Anisotropic two-photon Rabi model: seventh level of a sector

A doublet (σz = ±1, σ₊ = σ₋† = |↑⟩⟨↓|) couples to an untruncated oscillator a. In units of a's quantum,
H = a†a + 0.25σz + 0.3(a²σ₊ + a†²σ₋) + 0.25(a†²σ₊ + a²σ₋).
Enclose the seventh-lowest eigenvalue E among the states that H connects to |0,↑⟩ (no quanta).

Bounds are rounded outwards (lower ones down, upper ones up). Gaps come from the printed numbers.

a²σ₋ annihilates |0,↑⟩, and a†²σ₋ and a†²σ₊ alternately generate |0,↑⟩, |2,↓⟩, |4,↑⟩, |6,↓⟩, |8,↑⟩, …. In this chain d(n) = ⟨n|H|n⟩ and β(n) = ⟨n−1|H|n⟩², counting sites from 0.
|4j,↑⟩: d(2j) = 4j + 0.25, β(2j) = 0.0625(4j)(4j−1).
|4j+2,↓⟩: d(2j+1) = (4j+2) − 0.25 = 4j + 1.75, β(2j+1) = 0.09(4j+2)(4j+1).
Thus d = 0.25, 1.75, 4.25, 5.75, 8.25, 9.75, 12.25, 13.75, … and β = 0, 0.18, 0.75, 2.7, 3.5, 8.1, 8.25, 16.38, ….

For any weight q > 0, a link can lower the energy by at most qψ(n)² + (β/q)ψ(n−1)², by a completed square. So H ≥ diag R, with R(n) = d(n) − q(n) − β(n+1)/q(n+1) and q(0) = 0. For the tail, q(2j) = 0.25(4j) and q(2j+1) = 0.3(4j+2) give
R(2j) = 4j + 0.25 − 0.25(4j) − 0.3(4j+1) = 1.8j − 0.05,
R(2j+1) = 4j + 1.75 − 0.3(4j+2) − 0.25(4j+3) = 1.8j + 0.4.
Beyond site 18, R(n) ≥ R(19) = 16.6 ≥ x = 9.946, so there the pivots of H − x, eliminated inwards by p(n) = d(n) − x − β(n+1)/p(n+1), are at least q(n). From q(19) = 11.4, rounding down:
p(18): 26.304 − 126.54/11.4 → 15.204
p(17): 23.804 − 78.75/15.204 → 18.624
p(16): 22.304 − 100.98/18.624 → 16.881
p(15): 19.804 − 62/16.881 → 16.131
p(14): 18.304 − 78.3/16.131 → 13.449
p(13): 15.804 − 47.25/13.449 → 12.29
p(12): 14.304 − 58.5/12.29 → 9.544
p(11): 11.804 − 34.5/9.544 → 8.189
p(10): 10.304 − 41.58/8.189 → 5.226
p(9): 7.804 − 23.75/5.226 → 3.259
p(8): 6.304 − 27.54/3.259 → −2.147
p(7): 3.804 + 15/2.147 → 10.79
p(6): 2.304 − 16.38/10.79 → 0.785
p(5): −0.196 − 8.25/0.785 → −10.706
p(4): −1.696 + 8.1/10.706 → −0.94
p(3): −4.196 + 3.5/0.94 → −0.473
p(2): −5.696 + 2.7/0.473 → 0.012
p(1): −8.196 − 0.75/0.012 → −70.696
p(0): −9.696 + 0.18/70.696 → −9.694
With six negative pivots, Sylvester's law of inertia allows at most six levels below x, so E ≥ 9.946.

Cutting the chain after site 18 can only raise each level (Ritz). At x = 9.948, rounding up:
p(18): 26.302 → 26.302
p(17): 23.802 − 78.75/26.302 → 20.808
p(16): 22.302 − 100.98/20.808 → 17.45
p(15): 19.802 − 62/17.45 → 16.249
p(14): 18.302 − 78.3/16.249 → 13.484
p(13): 15.802 − 47.25/13.484 → 12.298
p(12): 14.302 − 58.5/12.298 → 9.546
p(11): 11.802 − 34.5/9.546 → 8.188
p(10): 10.302 − 41.58/8.188 → 5.224
p(9): 7.802 − 23.75/5.224 → 3.256
p(8): 6.302 − 27.54/3.256 → −2.156
p(7): 3.802 + 15/2.156 → 10.76
p(6): 2.302 − 16.38/10.76 → 0.78
p(5): −0.198 − 8.25/0.78 → −10.774
p(4): −1.698 + 8.1/10.774 → −0.946
p(3): −4.198 + 3.5/0.946 → −0.498
p(2): −5.698 + 2.7/0.498 → −0.276
p(1): −8.198 + 0.75/0.276 → −5.48
p(0): −9.698 + 0.18/5.48 → −9.665
Seven are negative, so E < 9.948.

Likewise, with more digits and enough sites to converge, for levels 1 to 8:
level | uncoupled | lower | upper
1 | 0.25 | 0.1231 | 0.1232
2 | 1.75 | 1.5149 | 1.5150
3 | 4.25 | 3.1526 | 3.1527
4 | 5.75 | 5.0082 | 5.0083
5 | 8.25 | 6.6622 | 6.6623
6 | 9.75 | 8.1133 | 8.1134
7 | 12.25 | 9.9469 | 9.9470
8 | 13.75 | 11.7466 | 11.7467
Levels 1 and 2 stay at least 1.39 apart.

Levels 6 to 8 have the mean spacing D ≈ 1.82. Each row is a separate certificate, whose pivots keep more digits than the worked ones.
last site kept | lower (pivots) | upper (chain cut there) | gap/D | time
6 | 5.80 (tail) | 14.61 | 4.8 | 3 ms
8 | 7.60 (tail) | 11.81 | 2.3 | 3 ms
11 | 9.61 | 10.20 | 0.32 | 4 ms
15 | 9.939 | 9.951 | 0.0066 | 4 ms
19 | 9.946960 | 9.946990 | 1.6e-5 | 4 ms
23 | 9.946981191 | 9.946981222 | 1.7e-8 | 4 ms
(tail): set by the least R further out.

The uncertified eigenvector's largest weights are 19% on |18,↓⟩, 17% on |8,↑⟩ and 17% on |20,↑⟩, with ⟨a†a⟩ ≈ 15.6 and ⟨σz⟩ ≈ 0.228.